Glauber dynamics of a lattice gas on the star lattice 3.12.12

Every site of the star lattice 3.12.12 (each site has 2 triangle bonds and 1 linking bond) has a particle (●) or none (○). A configuration's weight has a factor 3 per triangle bond with both ends occupied, 2 per linking bond with both ends occupied and 1/8 per particle. At rate 1 each site is redrawn given the rest. Bound the generator's least nonzero decay rate Δ, for all large periodic systems whose sides are multiples of 6 cells.

All bounds and ranges are rounded outwards (lower limits down, upper ones up). The percentage width comes from the printed bounds.

Dobrushin's bound. A one-site difference between two coupled copies heals at rate 1. It spreads to a neighbour no faster than its influence, the total variation by which it changes that neighbour's law. So Δ ≥ 1 − Σ influence. Throughout, outside neighbours are treated as independent, even if shared or adjacent, which only adds cases. A site's law, as one neighbour (the partner) changes, with one row for each value of its odds:
other neighbours | odds ●:○ without the partner | P(●) if the partner is ●, ○ | influence
triangle bond:
triangle ●, linking ● | 3:4 | 9/13, 3/7 | 24/91
triangle ●, linking ○ | 3:8 | 9/17, 3/11 | 48/187
triangle ○, linking ● | 1:4 | 3/7, 1/5 | 8/35
triangle ○, linking ○ | 1:8 | 3/11, 1/9 | 16/99
linking bond:
triangle ●● | 9:8 | 9/13, 9/17 | 36/221
triangle ●○ | 3:8 | 3/7, 3/11 | 12/77
triangle ○○ | 1:8 | 1/5, 1/9 | 4/45
Here 1 − (2·24/91 + 1·36/221) gives Δ ≥ 0.309.

Pairs. Minus the generator is a sum H of projectors hₓ = 1 − (conditional average over site x), which commute unless adjacent, so H² ≥ H + Σ{h,h′} over bonds. Also {h,h′} ≥ −c(h + h′), with c the two sites' maximal correlation given the rest. The largest distinct values:
bond | their odds without each other | joint weights | c²
triangle | 3:4, 3:4 | [[27,12], [12,16]] | 288²/(39·28·39·28) = 576/8281
linking | 9:8, 9:8 | [[81,36], [36,32]] | 1296²/(117·68·117·68) = 1296/48841
So the largest c on each bond equals the largest influence, and this gains nothing on Dobrushin.

The coefficient of h may depend on the other sites, which h leaves alone. An exact check shows {h,h′} + ah + a′h′ ≥ 0 with these a, listed by the site's odds without its partner, for partner ●, ○:
linking bond: 9:8 → 0.16, 0.23; 3:8 → 0.1, 0.2; 1:8 → 0.06, 0.1
triangle bond: 3:4 → 0.23, 0.34; 3:8 → 0.19, 0.32; 1:4 → 0.17, 0.27; 1:8 → 0.09, 0.25
Over its bonds, a site's a add up to 0.16 + 2·0.23 = 0.62 amid triangle ●●, linking ●; 0.23 + 2·0.19 = 0.61 amid triangle ●●, linking ○; 0.1 + 0.34 + 0.17 = 0.61 amid triangle ●○, linking ●; 0.2 + 0.32 + 0.09 = 0.61 amid triangle ●○, linking ○; 0.06 + 2·0.27 = 0.6 amid triangle ○○, linking ●; 0.1 + 2·0.25 = 0.6 amid triangle ○○, linking ○. The largest possible sum is 0.62, so Δ ≥ 0.38.

Clusters. A semidefinite program shares the products in H² among the bonds and the connected sets of k sites, so that each set's Σb{h,h′} + Σah is ≥ 0 for every boundary. Then Δ ≥ 1 − Σa, summed over the sets that contain a site.
k | shapes | boundary cases | Δ ≥ (each a constant) | Δ ≥ (each a depends on the neighbours) | unknowns in the latter | seconds
2 | 2 | 16 | 0.309 | 0.408 | 14 | 0.04
3 | 2 | 44 | 0.350 | 0.436 | 46 | 0.1
4 | 3 | 82 | 0.382 | 0.466 | 76 | 0.9
5 | 3 | 148 | 0.397 | 0.468 | 125 | 9.7
Without the positive products of non-neighbours, k = 5 gives 0.433.

Upper bound. Δ ≤ ⟨H²⟩/⟨H⟩ for any test function. Take Σεₓuₓ, with u = 1, 0 on ●, ○ and ε of one sign. With dₓ = hₓuₓ, the ratio is 1 + 2Σ_bonds Re(ε*ε′)⟨dd′⟩/Σ_sites |ε|²⟨d²⟩. Each average lies between its extremes over all boundary conditions of a surrounding patch:
patch | ⟨d²⟩ | ⟨dd′⟩ triangle | ⟨dd′⟩ linking | Δ ≤
6 sites (0.01 s) | 0.14 to 0.173 | −0.0386 to −0.0276 | −0.0212 to −0.0155 | 0.592
10 sites (0.02 s) | 0.144 to 0.155 | −0.0325 to −0.029 | −0.0187 to −0.0161 | 0.522
14 sites (0.05 s) | 0.146 to 0.15 | −0.0308 to −0.0294 | −0.0178 to −0.0163 | 0.500
20 sites (1 s) | 0.146 to 0.149 | −0.0303 to −0.0296 | −0.017 to −0.0165 | 0.492
Per cell, the last is 1 + (−12·0.0296 − 6·0.0165)/(6·0.149). So 0.468 ≤ Δ ≤ 0.492, a width of 4.9% of the upper bound.